Choosing N-representability conditions beyond P, Q and G: 9 electrons in 8 orbitals of the radical [NH]COCl with its C–O bond stretched to 3.30 Å

The radical CH₃ClNO (SMILES [NH]COCl), with its C–O bond stretched from 1.40 to 3.30 Å. Its heavy atoms lie in the xy plane. Bond lengths in Å: N–C 1.36; C–H6, C–H7 1.11. We keep 9 electrons in 8 localized ROHF/cc-pVDZ orbitals of the doublet, and freeze the other 32. Filled in the mean field: 1 = s(O), 2 = σ(C–H6), 3 = σ(C–H7), 4 = p(O). Half filled: 5 = pz(N). Empty: 6 = π*(N–C), 7 = σ*(C–H6), 8 = σ*(C–H7).

H = Σ h_pq E_pq + ½ Σ (pq|rs)(E_pq E_rs − δ_qr E_ps), where E_pq = a_p†a_q + b_p†b_q, and a and b annihilate up and down electrons. Our bounds are for this finite model, defined by these rounded integrals, with h_pq = h_qp, (pq|rs) = (qp|rs) = (rs|pq) and all others zero. Repulsion integrals under 15 were replaced by their mean field. All energies are in millihartree.
h11 = −3750, h22 = −3320, h33 = −3320, h44 = −3055, h55 = −2394, h66 = −2931, h77 = −2407, h88 = −2407, h12 = −2, h13 = −2, h14 = 62, h16 = −22, h23 = −143, h24 = 2, h25 = −6, h26 = −56, h27 = −265, h28 = −50, h34 = 2, h35 = 6, h36 = −56, h37 = −50, h38 = −265, h46 = 29, h47 = −21, h48 = −21, h57 = 48, h58 = −48, h67 = 23, h68 = 23, h78 = 4
(11|11) = 814, (11|22) = 151, (11|33) = 151, (11|44) = 661, (11|55) = 136, (11|66) = 244, (11|77) = 148, (11|88) = 148, (22|22) = 693, (22|33) = 419, (22|44) = 185, (22|55) = 312, (22|66) = 426, (22|77) = 626, (22|88) = 408, (33|33) = 693, (33|44) = 185, (33|55) = 312, (33|66) = 426, (33|77) = 408, (33|88) = 626, (44|44) = 614, (44|55) = 155, (44|66) = 270, (44|77) = 180, (44|88) = 180, (55|55) = 657, (55|66) = 353, (55|77) = 298, (55|88) = 298, (66|66) = 484, (66|77) = 408, (66|88) = 408, (77|77) = 625, (77|88) = 397, (88|88) = 625
(14|14) = 123, (16|16) = 18, (23|23) = 18, (25|25) = 22, (26|26) = 31, (27|27) = 149, (28|28) = 18, (35|35) = 22, (36|36) = 31, (37|37) = 18, (38|38) = 149, (46|46) = 90, (67|67) = 22, (68|68) = 22, (78|78) = 18
(11|16) = 22, (11|46) = −177, (11|47) = 22, (11|48) = 22, (22|14) = −16, (22|23) = 22, (22|25) = 62, (22|26) = 17, (22|27) = 25, (22|36) = 20, (22|37) = 25, (22|38) = 93, (22|46) = 90, (22|47) = −21, (22|57) = −24, (22|68) = 30, (33|14) = −16, (33|23) = 22, (33|26) = 20, (33|27) = 93, (33|28) = 25, (33|35) = −62, (33|36) = 17, (33|38) = 25, (33|46) = 90, (33|48) = −21, (33|58) = 24, (33|67) = 30, (44|27) = 20, (44|38) = 20, (44|46) = −145, (44|47) = 18, (44|48) = 18, (55|23) = −17, (55|25) = −56, (55|27) = 29, (55|35) = 56, (55|38) = 29, (55|46) = 64, (55|57) = 44, (55|58) = −44, (55|78) = −19, (66|14) = −18, (66|27) = 98, (66|38) = 98, (66|46) = 75, (66|78) = −15, (77|14) = −15, (77|23) = 16, (77|25) = 56, (77|37) = 19, (77|38) = 92, (77|46) = 85, (77|47) = −21, (77|57) = −30, (77|68) = 24, (88|14) = −15, (88|23) = 16, (88|27) = 92, (88|28) = 19, (88|35) = −56, (88|46) = 85, (88|48) = −21, (88|58) = 30, (88|67) = 24
(14|16) = −45, (23|28) = 15, (23|37) = 15, (26|36) = 15, (26|67) = 22, (27|38) = 43, (27|46) = 27, (27|57) = 28, (28|78) = 15, (36|68) = 22, (37|78) = 15, (38|46) = 27, (38|58) = −28

How cheaply can we bound the energy E of the lowest doublet to within 1.5? The variational 2-RDM (two-electron reduced density matrix) lower bound, or bootstrap, is a semidefinite program. Its unknowns are the one- and two-body moments (expectation values), and it minimizes ⟨H⟩ under conditions that the true state meets. The moments that it finds, the minimizer, need not be those of any state. They can be taken real, and averaged over spin rotations. For an open shell, averaging over rotations makes the program smaller but the bound weaker. We start with the sum rules ⟨N⟩ = 9, ⟨E_pq N⟩ = 9⟨E_pq⟩ and ⟨S²⟩ = ¾, and with ⟨O†O⟩ ≥ 0 for every O that removes two electrons (the P condition), adds two (Q) or moves one (G). At each step we try further conditions, going on to larger ones, up to a limit, if none gains much. We shortlist them by their results, and from that list keep the cheapest that meets the target, or else the cheapest that gains at least nine tenths as much as the best.

For orbital 1, say, α1 = a1†a1, β1 = b1†b1, α1′ = 1 − α1, n1 = E11, m1 = 2 − n1, q1 = n1 − 1, S1 is its spin, and z1, s1 and d1 project on zero, single and double occupation. A configuration lists the number of electrons in each orbital. The upper bound comes from a truncated configuration-interaction (CI) trial state, here multireference CISD (up to two electrons moved from 22221000, 22211100 or 22201200), at −18017.73. Its main configurations, with their weights rounded down, are 22221000 81.5%, 22211100 10.5%, 22201200 4.6%, 20221020 0.60%, 22021002 0.60%, 21211110 0.28%. We build several such states with the help of full CI, which is affordable here, and pick one with a small error. Full CI also guides the search, by showing how much is left to gain. Numbers are computed in floating point unless they are called proved. Proved bounds are rounded outwards. Unproved energies and gains can be off by 1 in their last digit, as we round them so that they add up. Working uses the printed numbers, an expectation value given without working uses the unrounded moments, and a 0 may be a small number rounded.

Step 1. P, Q and G give −18027.30, which leaves a gap of 9.57. We show a few of the moments, rounded, in units of 10⁻⁴. We mostly pick ones that differ a lot from the trial state's, or that a test below depends on.
moment | meaning | trial state | minimizer
m2n7 | holes in σ(C–H6) times electrons in σ*(C–H6) | 345 | 522
m4n6 | holes in p(O) times electrons in π*(N–C) | 3078 | 3350
S4·S5 | spin correlation of p(O) and pz(N) | −7 | 243
S5·S6 | spin correlation of pz(N) and π*(N–C) | 6 | 118
E72² | a pair from σ(C–H6) to σ*(C–H6) | −1662 | −1938
E83² | a pair from σ(C–H7) to σ*(C–H7) | −1662 | −1938
E52E35 | electrons from σ(C–H6) to pz(N) and from pz(N) to σ(C–H7) | −12 | −286
Against the trial state, the minimizer changes the terms of H that move no electrons by +25.3. Among the others, it saves most on moving a pair from σ(C–H6) to σ*(C–H6) (−4.1), then a pair from σ(C–H7) to σ*(C–H7) (−4.1), then an electron from p(O) to π*(N–C) (−3.7).

Erdahl's T1 condition is ⟨O†O + OO†⟩ ≥ 0 for any sum O of products of three annihilators. The three-body terms cancel. T2 is like T1, but for products of a creator followed by two annihilators. The negative eigenvalues of the whole T1 matrix, over spin orbitals, add up to −3598 in those units, with most weight on products of the orbitals 456 (15%), 257 (10%), 358 (10%) and 267 (5%). Those of T2 add up to −13977, led by 4†45 (3%), 5†46 (3%), 6†56 (3%) and 5†27 (2%).

To find the numbered tests, we scan thousands of simple inequalities at the minimizer, and pick a few that it breaks, favouring short ones with a large estimated gain.

(1) This tests the amplitude for moving an electron from σ*(C–H6) to σ*(C–H7) with the T1 operators u = a2a5a7, v = a3a5a8 and w = a2a5a8, writing (u,v) for ⟨u†v + vu†⟩.
(u,u) = ⟨α2α5α7 + α2′α5′α7′⟩ = ⟨¼ m2 + ¼ n7 − ¼ m2q5 − ¼ m2n7 + ¼ q5n7 + ⅓ S2·S5 + ⅓ S2·S7 + ⅓ S5·S7⟩ = ¼(310) + ¼(334) − ¼(22) − ¼(522) + ¼(−8) + ⅓(−73) + ⅓(−35) + ⅓(−97) ≈ −45, which is already impossible
(v,v) = ⟨α3α5α8 + α3′α5′α8′⟩ = ⟨¼ m3 + ¼ n8 − ¼ m3q5 − ¼ m3n8 + ¼ q5n8 + ⅓ S3·S5 + ⅓ S3·S8 + ⅓ S5·S8⟩ = ¼(310) + ¼(334) − ¼(22) − ¼(522) + ¼(−8) + ⅓(−73) + ⅓(−35) + ⅓(−97) ≈ −45, which is already impossible
(w,w) = ⟨α2α5α8 + α2′α5′α8′⟩ = ⟨¼ m2 + ¼ n8 − ¼ m2q5 − ¼ m2n8 + ¼ q5n8 + ⅓ S2·S5 + ⅓ S2·S8 + ⅓ S5·S8⟩ = ¼(310) + ¼(334) − ¼(22) − ¼(115) + ¼(−8) + ⅓(−73) + ⅓(3) + ⅓(−97) ≈ 69
(u,v) = ⟨a3†a8†a7a2⟩ = ⟨⅙ E32E87 − ⅙ E82E37⟩ = ⅙(−16) − ⅙(−5) ≈ −1.8
(u,w) = ⟨−a8†a7α2′ + a8†a7α5⟩ = ⟨⅙ E87 − ⅙ E87m2 + ⅙ E87q5 − ⅙ E82E27 − ⅙ E57E85⟩ = ⅙(34) − ⅙(−7) + ⅙(1) − ⅙(−18) − ⅙(−233) ≈ 49
(v,w) = ⟨−a3†a2 + a3†a2α5 + a3†a2α8⟩ = ⟨−⅓ E32 + ⅙ E32q5 + ⅙ E32n8 − ⅙ E52E35 − ⅙ E82E38⟩ = −⅓(62) + ⅙(43) + ⅙(22) − ⅙(−286) − ⅙(−27) ≈ 42
For O = 2u + 2v − w, (O,O) = 4(−45) + 4(−45) + 69 + 8(−1.8) − 4(49) − 4(42) ≈ −669, which is impossible. The trial state gives 170. Mixing in 669/839 ≈ 80% of the trial state would repair it, so alone it can close at most that much of the gap.

(2) An odd number of electrons in p(O), pz(N) and π*(N–C) leaves a net spin. With Y = m4 − q5 − n6 and T = S4 − S5 + S6, Y + 2Tz is odd, so its square is at least 1, and averaging over rotations gives 3Y² + 4T² ≥ 3.
⟨Y²⟩ = ⟨1 + m4 + n6 + 2 z4 − s5 + 2 d6 − 2 m4q5 − 2 m4n6 + 2 q5n6⟩ = 10000 + 2388 + 2361 + 2(531) − 9837 + 2(542) − 2(53) − 2(3350) + 2(−50) = 152
⟨T²⟩ = ⟨¾ s4 + ¾ s5 + ¾ s6 − 2 S4·S5 + 2 S4·S6 − 2 S5·S6⟩ = ¾(1326) + ¾(9837) + ¾(1278) − 2(243) + 2(−913) − 2(118) ≈ 6783
⟨3Y² + 4T² − 3⟩ = 3(152) + 4(6783) − 30000 = −2412, which is impossible. The trial state gives 611. So alone it can close at most 2412/3023 ≈ 80% of the gap.

Braces limit O to some orbitals. Three sets in braces give the orbitals for each of O's three factors. Doublet or quartet limits O to that spin.
A condition's cost is its number of Lagrange multipliers: one for an equation or inequality, and r(r + 1)/2 for each spin block with r rows, which makes 6304 for P, Q and G. Its least eigenvalue is that of its matrix at the current minimizer, in the moments' units, with a row for each distinct product of operators. Its gain is the rise in the bound when we add it and solve again.
To search for good orbitals for a type of condition, we estimate the gains of many choices, solve with up to three of the most promising, and list the best. Other candidates may just take the orbitals of a numbered test. In all we solve with 12 conditions, and list 8.
condition | cost | least eigenvalue | gain
(2) alone | 1 | – | 0.23
(1) alone | 1 | – | 0.75
(2) for every choice of orbitals | 168 | – | 0.23
quartet T2 on {3,5,7,8} | 300 | −86 | 0.81
doublet T1 on {5}{2,3,4,5}{5,6,7,8} | 300 | −257 | 1.08
T1 on {2,3}{5,7}{5,6,8} | 308 | −113 | 1.27
quartet T1 on {2,3,4,5,6,7,8} | 630 | −115 | 1.94
quartet T2 on {2,3,6,7,8}†{2,5,7,8}{3,5,7,8} | 1275 | −114 | 2.44
We keep quartet T2 on {2,3,6,7,8}†{2,5,7,8}{3,5,7,8}, and the gap falls to 7.13.

Step 2.
moment | meaning | trial state | minimizer
n6 | electrons in π*(N–C) | 2124 | 2367
S4·S5 | spin correlation of p(O) and pz(N) | −7 | −73
S5·S6 | spin correlation of pz(N) and π*(N–C) | 6 | 71
E64 | an electron from p(O) to π*(N–C) | 3173 | 3228
E72² | a pair from σ(C–H6) to σ*(C–H6) | −1662 | −1856

The negative eigenvalues of T1 add up to −2208, led by 456 (8%), 267 (6%), 368 (6%) and 247 (5%). Those of T2 add up to −9163, led by 4†27 (3%), 4†38 (3%), 6†27 (3%) and 6†38 (3%).

We solve with 11 conditions, and list 6.
condition | cost | least eigenvalue | gain
T2 on {2,5,7} | 423 | −21 | 0.11
quartet T1 on {2,3,4,5,6,7,8} | 630 | −38 | 0.43
T1 on {2,6,8}{2,3,6,7}{2,3,7,8} | 796 | −24 | 0.85
quartet T2 on {2,3,4,6,7}†{2,6,7,8}{4,6,7,8} | 1275 | −34 | 0.57
doublet T1 on {3,4}{2,3,6,7,8}{2,4,6,7,8} | 1275 | −52 | 1.23
quartet T2 on {2,4,6,7,8} | 1275 | −35 | 0.54
We keep doublet T1 on {3,4}{2,3,6,7,8}{2,4,6,7,8}, and the gap falls to 5.90.

Step 3.
moment | meaning | trial state | minimizer
n6 | electrons in π*(N–C) | 2124 | 2352
S4·S5 | spin correlation of p(O) and pz(N) | −7 | −112
S5·S6 | spin correlation of pz(N) and π*(N–C) | 6 | 155
E64 | an electron from p(O) to π*(N–C) | 3173 | 3212
E72² | a pair from σ(C–H6) to σ*(C–H6) | −1662 | −1836

The negative eigenvalues of T1 add up to −1554, led by 456 (14%), 267 (8%), 358 (6%) and 257 (6%). Those of T2 add up to −6353, led by 6†56 (4%), 4†27 (4%), 5†46 (3%) and 6†27 (3%).

T2′ extends T2 by letting each of its two squares add its own single annihilators, on any of the same orbitals, to O. We can ask that a few orbitals have a positive reduced density matrix, with only the electron numbers and spins that the other orbitals can complete. Its higher moments are new unknowns, shared with any other condition on those orbitals. A density matrix has a row for each allowed state. Higher moments are chosen to make the least eigenvalue as large as possible, even where kept conditions share them.
We solve with 16 conditions, and list 9.
condition | cost | least eigenvalue | gain
density matrices of {2,5,7}, {2,6,7} and {3,5,8} | 315 | −2.2 | 0.99
T2 on {3,5,8} | 423 | −21 | 0.16
quartet T1 on {2,3,4,5,6,7,8} | 630 | −31 | 0.41
doublet T1 on {2,7}{2,3,5,6,8}{3,5,6,7,8} | 1275 | −29 | 0.82
quartet T2 on {2,3,5,6,7}†{2,5,6,7}{4,5,6,7} | 1275 | −23 | 0.52
T2 on {3,5,6,8} | 2380 | −26 | 0.44
T2 on {2,3,4,6,7,8}†{6,7}{2,4,6} | 2676 | −24 | 0.48
T1 on {2,3,5,6,7,8} | 2695 | −32 | 1.60
T2′ on {2,5,6,7} | 2928 | −32 | 0.69
We keep T1 on {2,3,5,6,7,8}, and the gap falls to 4.30.

Step 4.
moment | meaning | trial state | minimizer
d6 | π*(N–C) doubly occupied | 488 | 531
m4n6 | holes in p(O) times electrons in π*(N–C) | 3078 | 3302
S4·S5 | spin correlation of p(O) and pz(N) | −7 | −389
S5·S6 | spin correlation of pz(N) and π*(N–C) | 6 | 436
E64 | an electron from p(O) to π*(N–C) | 3173 | 3211
Against the trial state, the minimizer changes the terms of H that move no electrons by +15.2. Among the others, it saves most on moving an electron from p(O) to π*(N–C) (−3.5), then a pair from σ(C–H6) to σ*(C–H6) (−1.8), then a pair from σ(C–H7) to σ*(C–H7) (−1.7).

The negative eigenvalues of T1 add up to −1296, led by 456 (48%), 247 (5%), 348 (4%) and 267 (4%). Those of T2 add up to −5865, led by 6†56 (13%), 5†46 (10%), 4†45 (9%) and 6†46 (3%).

(3) This tests the amplitude for moving an electron from p(O) to π*(N–C) with the T2 operators u = E56a4, v = E54a4 and w = E56a6.
(u,u) = ⟨½ m4 + ½ n6 + ½ m4q5 − ½ m4n6 − ½ q5n6 − 2 S5·S6⟩ = −150, which is already impossible
(v,v) = ⟨½ − ½ m4 − ½ q5 + z4 + ½ m4q5⟩ = 4344
(w,w) = ⟨½ + ½ q5 − ½ n6 + d6 − ½ q5n6⟩ = 4380
(u,v) = ⟨½ E64 − ½ E64m4 + ½ E54E65⟩ = 1118
(u,w) = ⟨−½ E64 + ½ E64n6 − ½ E64q5 − ½ E54E65⟩ = −1107
(v,w) = ⟨½ E64²⟩ = −2017
For O = 6u − v + w, (O,O) = 36(−150) + 4344 + 4380 − 12(1118) + 12(−1107) − 2(−2017) = −19342, which is impossible. The trial state gives 3092.

(4) W = S4·S6 − S5·S6 vanishes unless π*(N–C) has an unpaired electron. If only orbital 4 has one too, W ≥ −¾, and if only 5 has, W ≥ −¼. If both have, W is 0 in the quartet and ±½√3 in the doublets. So, rounding down, W ≥ −⅞ s6.
⟨⅞ s6 + S4·S6 − S5·S6⟩ = ⅞(1271) + (−902) − 436 ≈ −226, which is impossible. The trial state gives 158. So alone it can close at most 226/384 ≈ 59% of the gap.

We solve with 16 conditions, and list 11.
condition | cost | least eigenvalue | gain
(4) alone | 1 | – | 0.02
T2 on {5}†{4,6}{4,6} | 11 | −282 | 0.03
quartet T2 on {2,4,6,7} | 300 | −17 | 0.23
density matrices of {2,5,7}, {2,6,7} and {3,5,8} | 315 | −0.67 | 0.32
(3) for every choice of orbitals | 336 | – | 0.03
T1 on {4,6,7}{4,6,7}{2,5,6,7,8} | 685 | −321 | 0.16
doublet T1 on {5,6,7}{2,3,4,6}{2,4,5,6,7} | 1653 | −325 | 0.23
T1 on {3,5,7,8}{2,3,4,5,6,8}{2,3,4,5,6,8} | 5446 | −343 | 0.56
quartet T2 on {2,3,4,6,7}†{2,4,5,6,7,8}{3,4,5,6,7,8} | 5565 | −147 | 0.73
doublet T1 on {2,4,5,6,8}{3,5,6,7,8}{2,3,4,6,7,8} | 5886 | −344 | 0.80
T1 on {2,3,4,5,6,7,8} | 6958 | −344 | 1.03
We keep T1 on {2,3,4,5,6,7,8}, and the gap falls to 3.27.

Step 5.
moment | meaning | trial state | minimizer
m4 | holes in p(O) | 2176 | 2294
n6 | electrons in π*(N–C) | 2124 | 2263
S5·S7 | spin correlation of pz(N) and σ*(C–H6) | −1 | −22
E64 | an electron from p(O) to π*(N–C) | 3173 | 3207
E72² | a pair from σ(C–H6) to σ*(C–H6) | −1662 | −1762

The negative eigenvalues of T1 add up to −12, led by 456 (10%), 466 (8%), 446 (7%) and 127 (6%). Those of T2 add up to −921, led by 7†27 (5%), 8†38 (5%), 6†46 (3%) and 4†46 (3%).

We solve with 7 conditions, and list 6.
condition | cost | least eigenvalue | gain
quartet T1 | 1596 | −0.20 | 0.00
density matrices of {2,5,6,7} and {3,5,6,8} | 1888 | −0.21 | 0.78
quartet T2 on {2,3,4,5,6,7,8}†{2,5,6,7,8}{3,5,6,7,8} | 5565 | −7.3 | 0.47
doublet T1 on {2,4,5,6,8}{3,5,6,7,8}{2,3,4,6,7,8} | 5886 | 0 | 0.00
quartet T2 on {2,3,4,5,6,7,8} | 10878 | −9.0 | 0.62
all of T1 | 15792 | −1.5 | 0.03
The last addition has cut the gain of doublet T1 on {2,4,5,6,8}{3,5,6,7,8}{2,3,4,6,7,8} from 0.80 to 0.00. We keep the density matrices of {2,5,6,7} and {3,5,6,8}, and the gap falls to 2.49.

Step 6.
moment | meaning | trial state | minimizer
m4 | holes in p(O) | 2176 | 2269
n6 | electrons in π*(N–C) | 2124 | 2219
S5·S6 | spin correlation of pz(N) and π*(N–C) | 6 | 24
E64 | an electron from p(O) to π*(N–C) | 3173 | 3209
E72² | a pair from σ(C–H6) to σ*(C–H6) | −1662 | −1756

The negative eigenvalues of T1 add up to −18, led by 246 (11%), 346 (11%), 446 (8%) and 466 (6%). Those of T2 add up to −602, led by 6†46 (6%), 4†46 (5%), 7†27 (4%) and 8†38 (4%).

Occupation probabilities are only the diagonal of a density matrix: each pattern of up and down electrons on the orbitals gets a nonnegative probability.
We solve with 9 conditions, and list 8.
condition | cost | least eigenvalue | gain
occupation probabilities of {1,4,5} | 36 | 0 | 0.00
quartet T1 | 1596 | −0.89 | 0.00
T2 on {2,3,6,7,8} | 9150 | −3.5 | 0.03
quartet T2 on {2,3,4,5,6,7,8} | 10878 | −5.4 | 0.21
all of T1 | 15792 | −1.8 | 0.03
quartet T2 | 25200 | −5.6 | 0.22
T2′ on {2,3,4,6,7,8} | 30201 | −27 | 0.67
T2 on {1,2,3,4,5,6,7,8}†{2,4,6,7,8}{2,3,4,6,7,8} | 46600 | −17 | 0.37
We keep T2′ on {2,3,4,6,7,8}, and the gap falls to 1.82.

In one more step we solve with 4 conditions, but the one that we would keep narrows the gap by only 3%. We stop without it.

These six additions cost 44292, and fall short of the target. Leaving out each addition in turn would lose 0.00, 0.00, 0.00, 0.09, 0.56 and 0.67. For comparison, P, Q and G would leave 3.55 with all of T1 at a cost of 15792, or 1.15 with all of T2′ at a cost of 164856.

For the member of the multiplet with Sz = S, which S₊ annihilates, instead of the average over rotations, P, Q and G alone would cost 18200 and leave an energy gap of 6.95.

For the conditions that we kept, the Lagrange multipliers write H as a constant plus terms with nonnegative expectation values (a sum-of-squares certificate, too long to print). Rounding them and the trial state, checking in exact arithmetic and rounding the result outwards proves −18019.56 ≤ E ≤ −18017.73.
Evaluating the certificate in the trial state shows where the remaining gap is, rounded so as to add up: 0.22 in P, 0.04 in Q, 0.75 in G, 0.16 in T1 on {2,3,4,5,6,7,8}, 0.24 in the density matrices of {2,5,6,7} and {3,5,6,8} and 0.41 in T2′ on {2,3,4,6,7,8}. The other conditions have under 0.01 each. Full CI gives −18018.58, so 0.85 of the gap is the trial state's own error.